A wire network of eight cells at flux 3/8 per square

1 2 · ·
3 4 · ·
5 4 6 ·
7 4 8 8

Equal digits mark the unit squares of one cell, and thin wires follow the cells' outlines. With f = 3/8 flux quanta per square, bound the lowest eigenvalue λ of (−i d/ds − a)², where a is the vector potential along a wire and junctions are Kirchhoff. In a superconductor, λ sets the Little–Parks shift of Tc.

Bounds are rounded outwards (lower ones down, upper ones up). Percentages come from the printed bounds.

From the picture's lower left corner, the junctions are at A(1, 4), B(0, 3), C(1, 3), D(2, 3), E(0, 2), F(1, 2), G(2, 2), H(0, 1), I(1, 1), J(2, 1), K(3, 1), L(1, 0), M(2, 0). A ring of length P whose flux is δ from an integer costs at least (2πδ/P)². Share out each wire's kinetic energy among rings:

cells enclosed | wires | P | flux | level | share | share×level ≥
5 | EF EH FI HI | 4 | 3/8 | 9π²/256 | 1/2 | 0.1734
6 | GJ GK JK | 4 | 3/8 | 9π²/256 | 1/2 | 0.1734
7 | HI HL IL | 4 | 3/8 | 9π²/256 | 1/2 | 0.1734
8 | JK JM KM | 6 | 3/4 | π²/144 | 1/2 | 0.0342
1, 2 | AB AD BC CD | 6 | 3/4 | π²/144 | 1/2 | 0.0342
1, 3 | AB AC BE CF EF | 6 | 3/4 | π²/144 | 1/2 | 0.0342
2, 4 | AC AD CF DG FI GJ IL JM LM | 10 | 3/2 | π²/100 | 1/2 | 0.0493
3, 4, 5, 6, 7, 8 | BC BE CD DG EH GK HL KM LM | 14 | 27/8 | 9π²/3136 | 1/2 | 0.0141

No wire's shares may exceed 1 in all, and each wire collects share×level from every ring through it. The phase θ is for later.

wire | cells beside it | ℓ | θ = 2πf∫x dy | share used | cost per probability
AB | 1 | 2 | 0 | 1 | 0.0342 + 0.0342 = 0.0684
AC | 1, 2 | 1 | −3π/4 | 1 | 0.0342 + 0.0493 = 0.0835
AD | 2 | 2 | −3π/2 | 1 | 0.0342 + 0.0493 = 0.0835
BC | 1, 3 | 1 | 0 | 1 | 0.0342 + 0.0141 = 0.0483
BE | 3 | 1 | 0 | 1 | 0.0342 + 0.0141 = 0.0483
CD | 2, 4 | 1 | 0 | 1 | 0.0342 + 0.0141 = 0.0483
CF | 3, 4 | 1 | −3π/4 | 1 | 0.0342 + 0.0493 = 0.0835
DG | 4 | 1 | −3π/2 | 1 | 0.0493 + 0.0141 = 0.0634
EF | 3, 5 | 1 | 0 | 1 | 0.1734 + 0.0342 = 0.2076
EH | 5 | 1 | 0 | 1 | 0.1734 + 0.0141 = 0.1875
FI | 4, 5 | 1 | −3π/4 | 1 | 0.1734 + 0.0493 = 0.2227
GJ | 4, 6 | 1 | −3π/2 | 1 | 0.1734 + 0.0493 = 0.2227
GK | 6 | 2 | −9π/4 | 1 | 0.1734 + 0.0141 = 0.1875
HI | 5, 7 | 1 | 0 | 1 | 0.1734 + 0.1734 = 0.3468
HL | 7 | 2 | 0 | 1 | 0.1734 + 0.0141 = 0.1875
IL | 4, 7 | 1 | −3π/4 | 1 | 0.1734 + 0.0493 = 0.2227
JK | 6, 8 | 1 | 0 | 1 | 0.1734 + 0.0342 = 0.2076
JM | 4, 8 | 1 | −3π/2 | 1 | 0.0342 + 0.0493 = 0.0835
KM | 8 | 4 | −3π | 1 | 0.0342 + 0.0141 = 0.0483
LM | 4 | 1 | 0 | 1 | 0.0493 + 0.0141 = 0.0634

The cheapest wire bounds the whole, so λ ≥ 0.0483, set by BC, BE, CD and KM. From above, London's trial state has constant modulus. If its phase winds (1, 0, 0, 1, 1, 0, 0, 1) times around the cells, its loop currents 2πj obey Kirchhoff's equations, with lengths as resistances and winding − flux as the source:

4j₁ − j₂ − j₃ = 1 − 3/8
−j₁ + 4j₂ − j₄ = −3/8
−j₁ + 4j₃ − j₄ − j₅ = −3/8
−j₂ − j₃ + 8j₄ − j₅ − j₆ − j₇ − j₈ = 1 − 9/8
−j₃ − j₄ + 4j₅ − j₇ = 1 − 3/8
−j₄ + 4j₆ − j₈ = −3/8
−j₄ − j₅ + 4j₇ = −3/8
−j₄ − j₆ + 6j₈ = 1 − 3/4

Thus j ≈ (0.12888, −0.06976, −0.03973, −0.03291, 0.12010, −0.09697, −0.07195, 0.02002), and Σj×(right side) ≈ 0.26914. Times 4π², over the total length 27, this gives λ ≤ 0.3936. The windings (0, 1, 0, 1, 1, 0, 0, 1) give the next-lowest value, 0.4179.

Solving on each wire gives an exact count. The levels below k² number Σ⌊kℓ/π⌋ plus the negative pivots of the Hermitian matrix with diagonal Σ cot kℓ and off-diagonals −Σexp(iθ)/sin kℓ.

Here every kℓ is below π, so only the pivots count.

k | pivots, A to M | count
0.4381 | 3.80, 4.66, 6.32, 4.11, 5.05, 4.59, 3.72, 3.80, 4.13, 4.91, 1.62, 3.83, 6.6×10⁻⁵ | 0
0.4382 | 3.80, 4.66, 6.32, 4.11, 5.05, 4.59, 3.72, 3.80, 4.13, 4.90, 1.62, 3.83, −0.0023 | 1

The count gives 0.191931 ≤ λ ≤ 0.192020. The rings reach 25% of that upper bound, and London's exceeds it by 105%.

The three methods at this and other fields:

flux f | rings' bound, best shares | λ | London's bound | windings
1/20 | 0.0165 | 0.0295 to 0.0296 | 0.0299 | (0, 0, 0, 0, 0, 0, 0, 0)
1/10 | 0.0389 | 0.0903 to 0.0904 | 0.0993 | (0, 0, 0, 1, 0, 0, 0, 0)
1/5 | 0.0641 | 0.182 to 0.183 | 0.193 | (0, 0, 0, 1, 0, 0, 0, 0)
3/10 | 0.0778 | 0.209 to 0.210 | 0.341 | (0, 0, 1, 1, 0, 0, 0, 1)
3/8 | 0.0520 | 0.191931 to 0.192020 | 0.394 | (1, 0, 0, 1, 1, 0, 0, 1)
2/5 | 0.0438 | 0.190 to 0.191 | 0.408 | (1, 0, 0, 1, 1, 0, 0, 1)
1/2 | 0.0909 | 0.187 to 0.188 | 0.430 | (0, 1, 1, 1, 0, 1, 1, 1)